Lowest energy at 3 flux quanta per cell in a hexagonal lattice with plane group p6mm

A spinless charge in the infinite plane has H = (−i∇ − A)² + V, with

V = 0.05 C₁ − 0.05 C₂ − 0.05 C₃
C₁ = cos x + cos y + cos(x − y)
C₂ = cos(2x − y) + cos(x − 2y) + cos(x + y)
C₃ = cos 2x + cos 2y + cos(2x − 2y)

The coordinates are the phases bᵢ·r of the cell's reciprocal basis, so ∇² = ∂x² + ∂x∂y + ∂y², with energies in units of ħ²b₁²/2m. Reciprocal vectors G = (h, j) have integer entries, and |G|² = h² + hj + j². Lengths are in units of 1/b₁. The field B = curl A is uniform, and B times the cell's area is 2π × 3. Bound the bottom E₀ of the spectrum.

Bounds are rounded outwards (lower ones down, upper ones up) unless marked ≈, and the factors exp(−X/2) and √(1 − exp(−X)) below are rounded up. Percentages come from the printed numbers.

The cell's area is 4π²/√0.75, so B ≈ 0.41349667, and without V the Landau levels are (2n + 1)B. Term by term V ≥ −(0.05×3 + 0.05×3 + 0.05×3) = −0.45, and subdividing the cell proves V ≥ v = −0.151. Hence E₀ ≥ B + v ≥ 0.2624. By the diamagnetic inequality, E₀ is also at least its value with no field, which plane waves put above −0.0060. To mix the two, let K = (−i∇ − A)² ≥ B and write H = 0.9K + (0.1K + V). The bracket is at least the bottom of −0.1∇² + V, which plane waves put above −0.0486. So E₀ ≥ 0.9B − 0.0486 ≥ 0.3235, better than either.

Let P project on the lowest Landau level. It turns a wave exp(iG·r) into exp(−X/2) times a unitary, with X = |G|²/2B. These are the waves of V and V²:

wave | G² | sum of coefficients' sizes ≤ | X | exp(−X/2) ≤
C₁ | 1 | 3 | 1.21 | 0.547
C₂ | 3 | 3 | 3.628 | 0.164
C₃ | 4 | 3 | 4.837 | 0.090
C₄ = cos(3x − 2y) + cos(3x − y) + cos(2x − 3y) + cos(2x + y) + cos(x − 3y) + cos(x + 2y) | 7 | 6 | 8.46 | 0.015
C₆ = cos(4x − 2y) + cos(2x − 4y) + cos(2x + 2y) | 12 | 3 | 14.5 | 0.001
C₇ = cos(4x − 3y) + cos(4x − y) + cos(3x − 4y) + cos(3x + y) + cos(x − 4y) + cos(x + 3y) | 13 | 6 | 15.7 | 0.001
C₈ = cos 4x + cos 4y + cos(4x − 4y) | 16 | 3 | 19.3 | 0.001

So ‖PVP‖ ≤ 0.15×0.547 + 0.15×0.164 + 0.15×0.09 = 0.12015. Each wave leaks out of the level with amplitude √(1 − exp(−X)), so the squared coupling to higher levels is at most (0.15×0.838 + 0.15×0.987 + 0.15×0.997)² ≤ 0.1792. It's also at most ‖PV²P‖, and
V² = 0.01125 − 0.00125 C₃ − 0.0025 C₄ + 0.00375 C₆ + 0.0025 C₇ + 0.00125 C₈
makes that at most 0.01125 + 0.00375×0.09 + 0.015×0.015 + 0.01125×0.001 + 0.015×0.001 + 0.00375×0.001 ≤ 0.0119. The two blocks of H are at least B − 0.12015 ≥ 0.29334 and 3B + v ≥ 1.08949. The 2×2 matrix with that diagonal and squared coupling 0.0119 gives E₀ ≥ 0.2786, which is no improvement. From above, the level's Gaussian state damps each wave by exp(−X). Centred at (2/3, 4/3)π, where C₁ ≈ −1.50, C₂ ≈ 3.00 and C₃ ≈ −1.50, it gives E₀ ≤ 0.3878.

The unitaries for (1, 0) and (0, 1) commute up to exp(±2πi × 1/3), so they reduce to 3×3 clock and shift matrices, times phases exp(iθ₁) and exp(iθ₂). Now let P keep N levels. At each θ, Ritz's method gives an upper bound. Any E < (2N + 1)B + v is a lower one if no eigenvalue falls below it on subtracting [PV²P − (PVP)²]/[(2N + 1)B + v − E] (Schur). The best state's energy is stationary in θ, so a grid of half-spacing δ misses it by at most ½Σ|V(G)|(|h| + |j|)²δ² ≈ 1.30δ², an allowance that the lower bounds include.

N | (2N + 1)B + v | E₀ ≥ | E₀ ≤ | width/(B − E₀) | allowance for θ | time
1 | 1.09 | 0.3433 | 0.3537 | 17% | 5.4×10⁻⁵ | 0.5 s
2 | 1.92 | 0.3487 | 0.3537 | 8.0% | 5.4×10⁻⁵ | 0.5 s
4 | 3.57 | 0.3510 | 0.3525 | 2.4% | 6.0×10⁻⁶ | 0.7 s
8 | 6.88 | 0.35123 | 0.35138 | 0.24% | 6.0×10⁻⁶ | 1.1 s
20 | 16.80 | 0.3512591 | 0.3512653 | 0.010% | 6.0×10⁻⁶ | 3.6 s

So 0.3512591 ≤ E₀ ≤ 0.3512653, and the lattice lowers the energy by between 0.0622313 and 0.0622376. The lowest level's upper bound alone finds 96% of the proved 0.0622313. At other fields:

flux quanta | B | E₀ | B − E₀
0 | 0 | [−0.0060, −0.0059] | [0.0059, 0.0060]
2 | 0.27566 | [0.2274, 0.2276] | [0.0480, 0.0483]
3 | 0.41349667 | [0.3512591, 0.3512653] | [0.0622313, 0.0622376]
6 | 0.82699 | [0.7391, 0.7393] | [0.0876, 0.0879]